Using the spin of an open shell in a 2-RDM bound: 7 electrons in 6 orbitals of nitrogen dioxide with its O1–N and N–O3 bonds stretched to 2.00 Å

Nitrogen dioxide (NO₂, SMILES O=N[O], with its heavy atoms numbered from the left), with its O1–N and N–O3 bonds stretched from 1.18 to 2.00 Å. It lies in the yz plane. We keep 7 electrons in 6 localized ROHF/6-31G* orbitals of the doublet, and freeze the other 16. Filled in the mean field: 1 = s(N), 2 = p(O3), 3 = px(O3). Half filled: 4 = pz(N). Empty: 5 = px(N), 6 = p′(O3).

H = Σ h_pq E_pq + ½ Σ (pq|rs)(E_pq E_rs − δ_qr E_ps), where E_pq = a_p†a_q + b_p†b_q, and a and b annihilate up and down electrons. Our bounds are for this finite model, defined by these rounded integrals, with h_pq = h_qp, (pq|rs) = (qp|rs) = (rs|pq) and all others zero. Repulsion integrals under 3 were replaced by their mean field. All energies are in millihartree.
h11 = −3419, h22 = −3490, h33 = −3482, h44 = −2895, h55 = −2883, h66 = −3530, h12 = −7, h14 = −64, h24 = 43, h26 = 16, h35 = 70, h46 = 60
(11|11) = 685, (11|22) = 262, (11|33) = 264, (11|44) = 673, (11|55) = 673, (11|66) = 323, (22|22) = 786, (22|33) = 704, (22|44) = 262, (22|55) = 258, (22|66) = 691, (33|33) = 776, (33|44) = 261, (33|55) = 263, (33|66) = 687, (44|44) = 715, (44|55) = 642, (44|66) = 316, (55|55) = 714, (55|66) = 314, (66|66) = 754
(14|14) = 136, (15|15) = 135, (16|16) = 20, (23|23) = 39, (24|24) = 8, (26|26) = 37, (35|35) = 13, (36|36) = 37, (45|45) = 36, (46|46) = 12, (56|56) = 7
(11|16) = 48, (11|24) = 32, (11|35) = 41, (11|46) = 36, (22|14) = 20, (22|16) = −24, (22|24) = −50, (22|26) = −5, (22|35) = −57, (22|46) = −32, (33|14) = 19, (33|16) = −23, (33|24) = −42, (33|26) = −4, (33|35) = −65, (33|46) = −31, (44|14) = −12, (44|16) = 47, (44|24) = 35, (44|35) = 38, (44|46) = 39, (55|14) = −5, (55|16) = 48, (55|24) = 30, (55|35) = 45, (55|46) = 34, (66|14) = 21, (66|16) = −19, (66|24) = −36, (66|26) = −4, (66|35) = −49, (66|46) = −30
(12|14) = 11, (12|26) = −3, (13|15) = 14, (13|36) = −3, (14|16) = 9, (14|46) = 14, (15|45) = −3, (15|56) = 17, (16|24) = 7, (16|35) = 8, (16|46) = 7, (23|25) = −5, (23|34) = −4, (24|35) = 9, (24|46) = 7, (25|45) = 3, (26|46) = −3, (34|36) = −3, (34|45) = 3, (35|46) = 7, (36|56) = −4, (45|56) = 3

How cheaply can we narrow the window on the energy E of the lowest doublet, and how much comes from its spin alone? The variational 2-RDM (two-electron reduced density matrix) lower bound, or bootstrap, is a semidefinite program. Its unknowns are the one- and two-body moments (expectation values), and it minimizes ⟨H⟩ under conditions that the true state meets. The moments that it finds, the minimizer, need not be those of any state. They can be taken real, and averaged over spin rotations and the changes of orbitals' signs that leave H unchanged. For an open shell, averaging over rotations makes the program smaller but the bound weaker. We start with the sum rules ⟨N⟩ = 7, ⟨E_pq N⟩ = 7⟨E_pq⟩ and ⟨S²⟩ = ¾, and with ⟨O†O⟩ ≥ 0 for every O that removes two electrons (the P condition), adds two (Q) or moves one (G). Our plan from the start is to take the state with Sz = S in place of the average over rotations. In the first step we compare that with some cheap conditions, and then we set a target for the gap. At each later step we try further conditions, going on to larger ones, up to a limit, if none gains much. We shortlist them by their results, and from that list keep the cheapest that meets the target, or else the cheapest that gains at least three quarters as much as the best.

For orbital 1, say, α1 = a1†a1, β1 = b1†b1, α1′ = 1 − α1, n1 = E11, m1 = 2 − n1, q1 = n1 − 1, S1 is its spin, and z1 and s1 project on zero and single occupation. A configuration lists the number of electrons in each orbital. The upper bound comes from a trial state, here the lowest doublet eigenvector, at −14430.74. Its main configurations, with their weights rounded down, are 212101 56.2%, 221011 25.7%, 222001 6.3%, 222100 3.4%, 212200 2.3%, 211012 2.2%. Numbers are computed in floating point unless they are called proved. Proved bounds are rounded outwards. Unproved energies and gains can be off by 1 in their last digit, as we round them so that they add up. Working uses the printed numbers, an expectation value given without working uses the unrounded moments, and a 0 may be a small number rounded.

Step 1. P, Q and G give −14454.71, which leaves a gap of 23.97. We show a few of the moments, rounded, in units of 10⁻³. We mostly pick ones that differ a lot from the trial state's, or that a test below depends on.
moment | meaning | trial state | minimizer
m3 | holes in px(O3) | 302 | 464
z1 | s(N) empty | 15 | 25
S1·S3 | spin correlation of s(N) and px(O3) | 0 | −10
S1·S4 | spin correlation of s(N) and pz(N) | −1 | 7
S3·S5 | spin correlation of px(O3) and px(N) | −180 | −284
E53 | an electron from px(O3) to px(N) | 185 | 272
E41² | a pair from s(N) to pz(N) | −81 | −131
Against the trial state, the minimizer changes the terms of H that move no electrons by +6.2. Among the others, it saves most on moving an electron from px(O3) to px(N) (−12.1), then a pair from s(N) to pz(N) (−6.8).

In this step we search separately for inequalities that involve the total spin, and reserve up to two numbered tests for them, even if other kinds of test promise more. To find the other numbered tests, we scan thousands of simple inequalities and equations at the minimizer, and pick a few that it breaks, favouring short ones with a large estimated gain. For contrast, we sometimes add one that it meets.

(1) While s(N) holds one electron, the other orbitals have spin 0 or 1, to make ½ in all. Then S1·S = ½(S² + S1² − (S − S1)²) is ¾ or −¼. So S1·S ≥ −¼ s1.
⟨S1·S⟩ = ⟨¾ s1 + S1·S2 + S1·S3 + S1·S4 + S1·S5 + S1·S6⟩ = ¾(4) + (−9) + (−10) + 7 + 4 + (−5) = −10
⟨¼ s1 + S1·S⟩ = ¼(4) + (−10) = −9, which is impossible. The trial state gives 1.1.

(2) The spin of pz(N) can couple to s(N) only while that holds one electron, and S1·S4 is −¾ in a singlet and ¼ in a triplet. So S1·S4 ≤ ¼ s1.
⟨¼ s1 − S1·S4⟩ = ¼(4) − 7 = −6, which is impossible. The trial state gives 1.2. Mixing in 6/7.2 ≈ 83% of the trial state would repair it, so alone it can close at most that much of the gap.

(3) W = S1·S3 − 3 S1·S4 vanishes unless s(N) has an unpaired electron. If only orbital 3 has one too, W ≥ −¾, and if only 4 has, W ≥ −¾. If both have, W is −½ in the quartet and ½ ± ½√13 in the doublets. So, rounding down, W ≥ −(11/8) s1.
⟨(11/8) s1 + S1·S3 − 3 S1·S4⟩ = (11/8)(4) + (−10) − 3(7) = −25.5, which is impossible. The trial state gives 4.9. So alone it can close at most 25.5/30.4 ≈ 84% of the gap.

Erdahl's T1 condition is ⟨O†O + OO†⟩ ≥ 0 for any sum O of products of three annihilators. The three-body terms cancel. T2 is like T1, but for products of a creator followed by two annihilators. Braces limit O to some orbitals. Three sets in braces give the orbitals for each of O's three factors. Doublet or quartet limits O to that spin. We can ask that a few orbitals have a positive reduced density matrix, with only the electron numbers and spins that the other orbitals can complete. Its higher moments are new unknowns, shared with any other condition on those orbitals.
A condition's cost is its number of Lagrange multipliers: one for an equation or inequality, and r(r + 1)/2 for each spin block with r rows, which makes 2034 for P, Q and G. Its least eigenvalue is that of its matrix at the current minimizer, in the moments' units, with a row for each distinct product of operators. Its gain is the rise in the bound when we add it and solve again. A density matrix has a row for each allowed state. Higher moments are chosen to make the least eigenvalue as large as possible, even where kept conditions share them.
Instead of averaging over rotations, we can take the member |ψ⟩ of the multiplet with Sz = S. Its up and down moments are then separate unknowns, the sum rules say that N↑ − 4, N↓ − 3 and S₊ = Σ a_p†b_p annihilate it, and each block has one change in Sz instead of one spin.
To search for good orbitals for a type of condition, we estimate the gains of many choices, solve with up to three of the most promising, and list the best. Other candidates may just take the orbitals of a numbered test. In all we solve with 19 conditions, and list 11.
condition | cost | least eigenvalue | gain
(1) alone | 1 | – | 0.22
(3) alone | 1 | – | 0.84
(2) alone | 1 | – | 0.60
(1) for every choice of orbitals | 6 | – | 0.22
density matrix of {1,4} | 15 | −3.3 | 0.79
(3) for every choice of orbitals | 120 | – | 1.45
quartet T2 on {1,4}†{1,6}{2,3,4,5,6} | 171 | −11 | 2.14
T1 on {5}{1,6}{2,3,4,5,6} | 181 | −27 | 1.52
quartet T2 on {1,2,3,6} | 300 | −6.5 | 1.11
doublet T2 on {1,4,6}†{1,2}{4,5,6} | 666 | −10 | 2.03
P, Q and G for Sz = S | 5772 | – | 7.47
Taking Sz = S gains most in this table, but we put a low cap on the others' cost. Adding all of T1 instead would gain 6.55 at a cost of 2695. As planned, we take Sz = S from now on, and the gap falls to 16.50. We set a target of 4.

Step 2.
moment | meaning | trial state | minimizer
m3 | holes in px(O3) | 302 | 460
q4 | excess electrons in pz(N) | −318 | −365
z1 | s(N) empty | 15 | 23
α2 − β2 | spin density of p(O3) | 408 | 320
α3 − β3 | spin density of px(O3) | 146 | 213

The negative eigenvalues of the whole T1 matrix, over spin orbitals, add up to −385 in those units, with most weight on products of the orbitals 145 (12%), 146 (8%), 156 (6%) and 155 (5%). Those of T2 add up to −1919, led by 1†15 (3%), 1†14 (3%), 6†24 (2%) and 5†35 (2%).

(4) The spin of s(N) can't pair fully with p(O3), px(O3) and p′(O3) at once. They have spin j ≤ 3/2, and its product with a spin ½ is at least −(j + 1)/2. So S1·(S2 + S3 + S6) ≥ −(5/4) s1.
⟨(5/4) s1 + S1·S2 + S1·S3 + S1·S6⟩ = (5/4)(4) + (−4) + (−3) + (−7) = −9, which is impossible. The trial state gives 2.3. So alone it can close at most 9/11.3 ≈ 80% of the gap.

(5) In a doublet, the spins of pz(N) and px(N) are correlated equally along every axis, since 3 S4z S5z − S4·S5 has spin 2, which can't couple ½ to ½.
⟨3 S4z S5z − S4·S5⟩ = ⟨½ α4α5 − ½ β4α5 − ½ α4β5 + a4†b5†b4a5 + ½ β4β5⟩ = ½(34) − ½(26) − ½(32) + (−21) + ½(38) = −14, which is impossible.

(6) X = β4 + β6 − α1′ takes integer values, so X(X − 1) ≥ 0.
⟨½X(X − 1)⟩ = ⟨α1′ − α1′β4 − α1′β6 + β4β6⟩ = 25 − 18 − 18 + 4 = −7, which is impossible. The trial state gives 3.3.

Spin-resolved P, Q and G count only the part of O|ψ⟩ whose spin equals its Sz = M ≥ 0. With O′ = [S₊, O] and O″ = [S₊, O′], its squared norm is ⟨O†O⟩ − ⟨O′†O′⟩/(2M + 2) + ⟨O″†O″⟩/(2(2M + 2)(2M + 3)). The quadrupole sum rules say that all two-body operators of spin 2 have zero expectation in a doublet.
We solve with 26 conditions, and list 12. From a long list like this one we also drop some at random, but never the best of all.
condition | cost | least eigenvalue | gain
(4) alone | 1 | – | 1.06
(6) for every choice of orbitals | 60 | – | 0.05
quadrupole sum rules | 120 | – | 0.75
density matrix of {1,4,5} | 218 | – | 2.58
density matrix of {1,4,6} | 218 | – | 2.15
T1 on {1,4,5,6} | 620 | −11 | 0.87
spin-resolved Q | 786 | −4.5 | 0.07
spin-resolved P | 786 | −31 | 0.15
density matrices of {1,2,4}, {1,3,4}, {1,4,5} and {1,4,6} | 872 | – | 3.39
T2 on {1,3,6}†{1,4}{2,4,5} | 2592 | −12 | 2.32
T1 on {1,3,4,5,6} | 2660 | −15 | 2.34
spin-resolved G | 3294 | −14 | 0.80
We keep the density matrix of {1,4,5}, and the gap falls to 13.92.

Step 3. The unit is now 10⁻⁴.
moment | meaning | trial state | minimizer
m3 | holes in px(O3) | 3018 | 4831
q4 | excess electrons in pz(N) | −3183 | −3856
α2 − β2 | spin density of p(O3) | 4081 | 3184
α3 − β3 | spin density of px(O3) | 1464 | 2246
E53 | an electron from px(O3) to px(N) | 1854 | 2577

The negative eigenvalues of T1 add up to −3721, led by 145 (10%), 146 (6%), 156 (5%) and 235 (5%). Those of T2 add up to −19114, led by 5†35 (3%), 6†24 (3%), 3†35 (2%) and 1†15 (2%).

(7) This tests the amplitude for moving an electron from pz(N) to p′(O3) with the T1 operators u = b1a5b5, v = b1a4b4, w = b1a3b5 and x = b1b4a6, writing (u,v) for ⟨u†v + vu†⟩.
(u,u) = ⟨β1α5β5 + β1′α5′β5′⟩ = ⟨β1′ − β1′α5 − β1′β5 + α5β5⟩ = 199 − 154 − 144 + 127 = 28
(v,v) = ⟨β1α4β4 + β1′α4′β4′⟩ = ⟨β1′ − β1′α4 − β1′β4 + α4β4⟩ = 199 − 155 − 142 + 217 = 119
(w,w) = ⟨β1α3β5 + β1′α3′β5′⟩ = ⟨β5 + β1′α3′ − β1′β5 − α3′β5⟩ = 3063 + 40 − 144 − 108 = 2851
(x,x) = ⟨β1β4α6 + β1′β4′α6′⟩ = ⟨β1′ − β1′β4 − β1′α6 + β4α6⟩ = 199 − 142 − 153 + 3348 = 3252
(u,v) = ⟨a5†b5†b4a4⟩ = 50
(u,w) = ⟨−a5†a3β1′ + a5†a3β5⟩ = −5 + (−425) = −430
(u,x) = ⟨−a5†b5†b4a6⟩ = −53
(v,w) = ⟨a3†b5†b4a4⟩ = −18
(v,x) = ⟨a6†a4β1′ − a6†a4β4⟩ = 7 − (−647) = 654
(w,x) = ⟨−a6†b4†b5a3⟩ = 4
For O = 8u − 6v + w + x, (O,O) = 64(28) + 36(119) + 2851 + 3252 − 96(50) + 16(−430) + 16(−53) − 12(−18) − 12(654) + 2(4) = −7973, which is impossible. The trial state gives 2209.

T2′ extends T2 by letting each of its two squares add its own single annihilators, on any of the same orbitals, to O.
We solve with 22 conditions, and list 12.
condition | cost | least eigenvalue | gain
(7) with any coefficients | 10 | −82 | 0.36
quadrupole sum rules | 120 | – | 0.47
T1 on {1,2,4,6} | 620 | −127 | 0.79
spin-resolved Q | 786 | −28 | 0.08
spin-resolved P | 786 | −435 | 0.22
density matrices of {1,2,4}, {1,3,4}, {1,4,5} and {1,4,6} | 872 | – | 0.81
T1 on {1,3,4,5,6} | 2660 | −111 | 1.73
spin-resolved G | 3294 | −208 | 0.80
T2 on {1,3,5,6} | 8432 | −81 | 0.63
all of T1 | 8610 | −241 | 3.32
T2′ on {1,4,5,6} | 9912 | −126 | 1.33
T2 on {3,4,5,6}†{2,4,5,6}{3,4,5,6} | 19196 | −310 | 1.00
We keep all of T1, and the gap falls to 10.60.

Step 4.
moment | meaning | trial state | minimizer
m3 | holes in px(O3) | 3018 | 4647
α2 − β2 | spin density of p(O3) | 4081 | 3266
α3 − β3 | spin density of px(O3) | 1464 | 2050
S1·S6 | spin correlation of s(N) and p′(O3) | −5 | −31
E53 | an electron from px(O3) to px(N) | 1854 | 2488
Against the trial state, the minimizer changes the terms of H that move no electrons by +1.1. Among the others, it saves most on moving an electron from px(O3) to px(N) (−10.2).

The whole T1 matrix has hardly any negative part. The negative eigenvalues of T2 add up to −4616, led by 1†14 (5%), 1†15 (5%), 5†35 (4%) and 1†16 (4%).

(8) In a doublet, the spins of s(N) and p′(O3) are correlated equally along every axis, since 3 S1z S6z − S1·S6 has spin 2, which can't couple ½ to ½.
⟨3 S1z S6z − S1·S6⟩ = ⟨−½ α1′α6 + ½ β1′α6 + ½ α1′β6 + a1†b6†b1a6 − ½ β1′β6⟩ = −½(158) + ½(121) + ½(61) + 12 − ½(99) = −25.5, which is impossible.

(9) X = β1′ + α6 − α1′ takes integer values, so X(X − 1) ≥ 0.
⟨½X(X − 1)⟩ = ⟨α1′ − α1′β1′ − α1′α6 + β1′α6⟩ = 161 − 146 − 158 + 121 = −22, which is impossible. The trial state gives 8.3. So alone it can close at most 22/30.3 ≈ 73% of the gap.

(10) An orbital that is empty or doubly occupied acts as a spin ½ (Anderson's pseudospin), which adding a pair flips. W = ¼[(n1 − 1)(n3 − 1) + (E13² + E31²)] is a product of the pseudospins of s(N) and px(O3). It is ¼ or −¾ if neither is singly occupied, and otherwise 0. So W ≤ ¼(1 − s3).
⟨¼(1 − s3) − W⟩ = ⟨¼ α1′ + ¼ β1′ − ¼ α1′α3′ − ¼ β1′α3′ − ¼ α1′β3′ − ¼ β1′β3′ + ½ α3′β3′ − a3†b3†b1a1⟩ = ¼(161) + ¼(168) − ¼(35) − ¼(32) − ¼(77) − ¼(84) + ½(60) − 38 = 17.25, so it holds. The trial state gives 42.

We solve with 15 conditions, and list 12.
condition | cost | least eigenvalue | gain
(9) alone | 1 | – | 0.06
density matrix of {1,6} | 26 | – | 0.19
quadrupole sum rules | 120 | – | 0.40
density matrix of {1,4,6} | 218 | – | 0.53
spin-resolved Q | 786 | −23 | 0.06
spin-resolved P | 786 | −176 | 0.04
T2 on {1,4,6} | 1422 | −38 | 0.22
T1 on {1,3,4,5,6} | 2660 | 1.1 | 0.00
spin-resolved G | 3294 | −92 | 0.45
T2 on {1,3}†{1,4}{1,2,3,4,5,6} | 3764 | −37 | 0.27
T2 on {1,2,3,4,5,6}†{1,4,5,6}{3,4,5,6} | 43062 | −118 | 1.87
T2′ on {1,4,5,6}†{1,2,4,5,6}{1,3,4,5,6} | 47132 | −152 | 4.02
The last addition has cut the gain of T1 on {1,3,4,5,6} from 1.73 to 0.00. We keep T2′ on {1,4,5,6}†{1,2,4,5,6}{1,3,4,5,6}, and the gap falls to 6.58.

Step 5.
moment | meaning | trial state | minimizer
m3 | holes in px(O3) | 3018 | 4601
n5 | electrons in px(N) | 3217 | 4728
α2 − β2 | spin density of p(O3) | 4081 | 3405
α3 − β3 | spin density of px(O3) | 1464 | 2193
E53 | an electron from px(O3) to px(N) | 1854 | 2257

The negative eigenvalues of T2 add up to −648, led by 3†36 (6%), 1†14 (4%), 4†46 (4%) and 5†35 (4%).

(11) In a doublet, the spins of px(N) and p′(O3) are correlated equally along every axis, since 3 S5z S6z − S5·S6 has spin 2, which can't couple ½ to ½.
⟨3 S5z S6z − S5·S6⟩ = ⟨½ α5α6 − ½ β5α6 − ½ α5β6 + a5†b6†b5a6 + ½ β5β6⟩ = ½(1220) − ½(2862) − ½(526) + 943 + ½(140) = −71, which is impossible.

We solve with 9 conditions, and list 8.
condition | cost | least eigenvalue | gain
quadrupole sum rules | 120 | – | 0.21
density matrix of {1,2,3} | 218 | – | 0.00
spin-resolved P | 786 | −105 | 0.03
spin-resolved Q | 786 | −4.6 | 0.02
spin-resolved G | 3294 | −35 | 0.16
T2 on {1,2,4,6} | 8432 | −3.5 | 0.01
T2 on {1,2,3,4,5,6}†{1,4,5,6}{3,4,5,6} | 43062 | −7.2 | 0.01
T2 on {1,2,3,4,5,6}†{2,3,4,5,6}{2,3,4,5,6} | 47970 | −35 | 0.14
We keep the quadrupole sum rules, and the gap falls to 6.37.

In one more step we solve with 6 conditions, but the one that we would keep narrows the gap by only 3%. We stop without it.

The bound falls short of the target. All three spin-resolved conditions and the quadrupole sum rules, in place of our additions, would leave 14.90. Leaving out each addition in turn would lose 0.00, 1.45, 3.83 and 0.21. For comparison, P, Q and G for Sz = S would leave 12.26 with all of T1 at a cost of 8610, or 6.30 with all of T2′ at a cost of 109632.

For the conditions that we kept, the Lagrange multipliers write H as a constant plus terms with nonnegative expectation values (a sum-of-squares certificate, too long to print). Rounding them and the trial state, checking in exact arithmetic and rounding the result outwards proves −14437.12 ≤ E ≤ −14430.74.
Evaluating the certificate in the trial state shows where the remaining gap is, rounded so as to add up: 0.05 in P, 0.30 in Q, 3.54 in G, 0.39 in all of T1 and 2.09 in T2′ on {1,4,5,6}†{1,2,4,5,6}{1,3,4,5,6}. The other conditions have under 0.01 each.